Exactly solvable pieces for the spin-1/2 Heisenberg model on a planar tiling (3.5.3.5; 3.5.4.5), J = (1, 1, 1)

Spins 1/2 sit on an infinite planar tiling with the polygons (3.5.3.5; 3.5.4.5) around its vertices. Its 2D cell has ten sites (A1 to A8, B1, B2), and A3(1,0) is A3 shifted by (1,0) cells. Each cell's 20 bonds form three symmetry classes:
class 1, J₁ = 1: A1–A3(1,0), A1–A5, A2–A3, A2–A5(−1,0), A4–A6, A4–A8(0,−1), A6–A7(0,−1), A7–A8 (making squares)
class 2, J₂ = 1: A1–B1, A2–B1, A3–B2, A4–B2, A5–B2(1,1), A6–B1, A7–B2(1,1), A8–B1 (making four-arm stars)
class 3, J₃ = 1: A1–A6, A2–A8, A3–A4, A5–A7 (making dimers)
H = Σ J Sᵢ·Sⱼ counts each bond once, with ħ = 1. Bound the ground-state energy per site, e.

Decimal bounds are rounded outwards (lower ones down, upper ones up). Gaps and percentages come from the printed numbers.

Let cₖ be the mean of ⟨S·S⟩ over class k. The classes have 4/5, 4/5 and 2/5 bonds per site, so e = (4/5)c₁ + (4/5)c₂ + (2/5)c₃. An operator inequality on a small piece, averaged over its symmetry copies, constrains c₁, c₂ and c₃ in any state. Minimizing e under such constraints gives a lower bound. A piece's sites are numbered as listed, and a sum of spins shares its letter with its quantum number.

Single bonds allow −3/4 ≤ c₁, c₂, c₃ ≤ 1/4, so e ≥ −3/2, with the optimum c = (−3/4, −3/4, −3/4).

Stars.
(a) On the four-arm star {B1, A1, A2, A6, A8}, K = S₂+S₃+S₄+S₅ and T = S₁+K give S₁·K = (1/2)T(T+1) − (1/2)K(K+1) − 3/8, with minimum −3/2 at (K, T) = (2, 3/2) (next −1 at (1, 1/2), then 0 at (0, 1/2)). Its four bonds of class 2 give 4c₂ ≥ −3/2, which the last optimum's −3 violates.
(b) The four-arm star {A1, A5, A6, B1, A3(1,0)} has the levels of (a). Its bonds 1–2, 1–5 (class 1), 1–4 (class 2) and 1–3 (class 3) give 2c₁ + c₂ + c₃ ≥ −3/2, which the last optimum's −3 violates.
By (a) and (b), e = (1/10)(4c₂) + (2/5)(2c₁ + c₂ + c₃) ≥ −3/20 − 3/5 = −3/4, now at c = (−1/4, −3/8, −5/8).

Simplices.
(c) On the triangle {A1, A6, B1}, T = S₁+S₂+S₃ gives S₁·S₂ + S₁·S₃ + S₂·S₃ = (1/2)T(T+1) − 9/8, with minimum −3/4 at T = 1/2 (next 3/4 at 3/2). Its bonds 1–3, 2–3 (class 2) and 1–2 (class 3) give 2c₂ + c₃ ≥ −3/4, which the last optimum's −11/8 violates.
The new optimum also rests on a piece of an earlier kind.
(d) On the two-arm star {A1, A5, A3(1,0)}, K = S₂+S₃ and T = S₁+K give S₁·K = (1/2)T(T+1) − (1/2)K(K+1) − 3/8, with minimum −1 at (K, T) = (1, 1/2) (next 0 at (0, 1/2), then 1/2 at (1, 3/2)). Its two bonds of class 1 give 2c₁ ≥ −1, which the last optimum's −1/2 satisfies.
By (d) and (c), e = (2/5)(2c₁) + (2/5)(2c₂ + c₃) ≥ −2/5 − 3/10 = −7/10, now at c = (−1/2, −1/4, −1/4).

Complete multipartite pieces gain nothing, as c = (−1/2, −1/4, −1/4) still satisfies the one inequality kept for these pieces: 4c₁ ≥ −2, from equal weights on the square {A1, A2(1,0), A5, A3(1,0)} (opposite corners first).

Pieces with weighted inner bonds.
(e) On the 5-site piece {A1, A5, A3(1,0), A6, B1}, K = S₄+S₅, L = S₂+S₃+K and T = S₁+L give 2S₁·L + S₄·S₅ = T(T+1) − L(L+1) + (1/2)K(K+1) − 3/2, with minimum −11/4 at (K, L, T) = (0, 1, 1/2) and (1, 2, 3/2) (next −7/4 at (1, 1, 1/2)). Its bonds 1–2, 1–3 (class 1), 1–5, 4–5 (class 2) and 1–4 (class 3), counted with their weights, give 4c₁ + 3c₂ + 2c₃ ≥ −11/4, which the last optimum's −13/4 violates.
(f) On the bow tie {B1, A1, A6, A2, A8}, K = S₂+S₃, L = S₄+S₅, M = K+L and T = S₁+M give 2S₁·M + S₄·S₅ + S₂·S₃ = T(T+1) − M(M+1) + (1/2)L(L+1) + (1/2)K(K+1) − 9/4, with minimum −5/2 at (K, L, M, T) = (0, 1, 1, 1/2) and (1, 1, 2, 3/2) (next −3/2 at (0, 0, 0, 1/2) and (1, 1, 1, 1/2)), up to swapping like groups of sites. Its bonds 1–2, 1–3, 1–4, 1–5 (class 2) and 2–3, 4–5 (class 3), counted with their weights, give 8c₂ + 2c₃ ≥ −5/2, which the last optimum's −5/2 just meets.
The new optimum also rests on a piece of an earlier kind.
(g) On the three-arm star {A1, A5, B1, A3(1,0)}, K = S₂+S₃+S₄ and T = S₁+K give S₁·K = (1/2)T(T+1) − (1/2)K(K+1) − 3/8, with minimum −5/4 at (K, T) = (3/2, 1) (next −3/4 at (1/2, 0), then 1/4 at (1/2, 1)). Its bonds 1–2, 1–4 (class 1) and 1–3 (class 2) give 2c₁ + c₂ ≥ −5/4, which the last optimum's −5/4 just meets.
By (g), (e) and (f), e = (2/35)(2c₁ + c₂) + (6/35)(4c₁ + 3c₂ + 2c₃) + (1/35)(8c₂ + 2c₃) ≥ −1/14 − 33/70 − 1/14 = −43/70, now at c = (−13/28, −9/28, 1/28).

Trial states give upper bounds.
Point the spins in a plane, with A1 at 0°, A2 at 0°, A3 at 180°, A4 at 60°, A5 at 180°, A6 at 240°, A7 at 60°, A8 at 240°, B1 at 120°, B2 at 300° in every cell. Then c₁ = (1/4)cos 180°, c₂ = (1/4)cos 120° and c₃ = (1/4)cos 120°, so e ≤ −7/20 = −0.35.
Put A3, A5, A6 and A8 down and A1, A2, A4, A7, B1 and B2 up in every cell. Then 8 of 8, 4 of 8 and 4 of 4 bonds are antiparallel, so c = (−1/4, 0, −1/4) and e ≤ −3/10 = −0.3.
On each antiparallel bond, with i up and j down, now apply exp(−2iθ SˣᵢSʸⱼ), and write s = sin θ, u = cos θ. These gates commute, and a partner of spin S shortens a site's mean spin by u^(2S). Summing 2S over a site's partners gives m = 3 (A1, A2, A4, A7), 4 (A3, A5, A6, A8) and 2 (B1, B2). With g = uᵐ⁻¹, a gated bond's ⟨S·S⟩ is multiplied by gᵢgⱼ + s(gᵢ + gⱼ), and any other's by u^(2S) for each partner that its ends don't share:
  c₁ = −(1/4)u⁵ − (1/4)su² − (1/4)su³
  c₂ = (1/8)u³ − (1/8)u⁴ − (1/8)su − (1/8)su³
  c₃ = −(1/4)u⁵ − (1/4)su² − (1/4)su³
At s = 0.35, c ≈ (−0.3290, −0.0704, −0.3290) and e ≤ −0.4511.
Or isolate the square {A1, A2(1,0), A5, A3(1,0)} and the bonds {A4, B2}, {A6, B1} and {A7, A8}, repeated in every cell. Rotation-averaged ground states make all other bonds vanish. On {A1, A2(1,0), A5, A3(1,0)}, K = S₁+S₂, L = S₃+S₄ and T = K+L give K·L = (1/2)T(T+1) − (1/2)L(L+1) − (1/2)K(K+1), with minimum −2 at (K, L, T) = (1, 1, 0). So e ≤ (−2 − 3 × 3/4)/10 = −17/40 = −0.425.

Each row keeps the pieces above it, except in the last column. Gaps run from the exact fractions above to the −0.4511 of the gated state, relative to its magnitude.
pieces added | inequalities kept for these pieces (the strongest for each left side) | e ≥ | gap | e ≥ from these and single bonds
single bonds | 6 | −1.5000 | 233% | −1.5000
stars | 9 | −0.7500 | 66% | −0.7500
simplices | 1 | −0.7000 | 55% | −0.9000
complete multipartite pieces | 1 | −0.7000 | 55% | −1.3000
pieces with weighted inner bonds | 10 | −0.6143 | 36% | −0.6250
The last column also rests on:
  for simplices, e = (4/5)c₁ + (2/5)(2c₂ + c₃) ≥ −3/5 − 3/10 = −9/10
  for complete multipartite pieces, e = (4/5)c₂ + (2/5)c₃ + (1/5)(4c₁) ≥ −3/5 − 3/10 − 2/5 = −13/10
  for pieces with weighted inner bonds, e = (1/20)(−c₃) + (1/5)(4c₁ + 3c₂ + 2c₃) + (1/40)(8c₂ + 2c₃) ≥ −1/80 − 11/20 − 1/16 = −5/8
Of the inequalities kept in all rows together, 13 aren't printed above, as no bound in the table needs them.

So −0.6143 ≤ e ≤ −0.4511. The gated state leaves slack 0.5216 in (g), 0.5648 in (e) and 1.2788 in (f). Multiplied by 2/35, 6/35 and 1/35, that is 18.3%, 59.3% and 22.4% of the gap of 0.1632. With e ≤ −0.4511, single bonds and the lettered inequalities force −0.500 ≤ c₁ ≤ −0.188; c₂ ≥ −0.375.

Varying J₃ alone also uses:
  2c₁ + c₃ ≥ −5/4, from equal weights on the three-arm star {A1, A5, A6, A3(1,0)}
The bound is then a broken line:
J₃ | optimal c | e ≥
0 to 1/4 | (−7/16, −3/8, 1/4) | −13/20 + (1/10)J₃
1/4 to 9/8 | (−13/28, −9/28, 1/28) | −22/35 + (1/70)J₃
9/8 to 5/4 | (−3/8, −1/4, −1/4) | −1/2 − (1/10)J₃
5/4 to 2 | (−1/3, −1/12, −7/12) | −1/3 − (7/30)J₃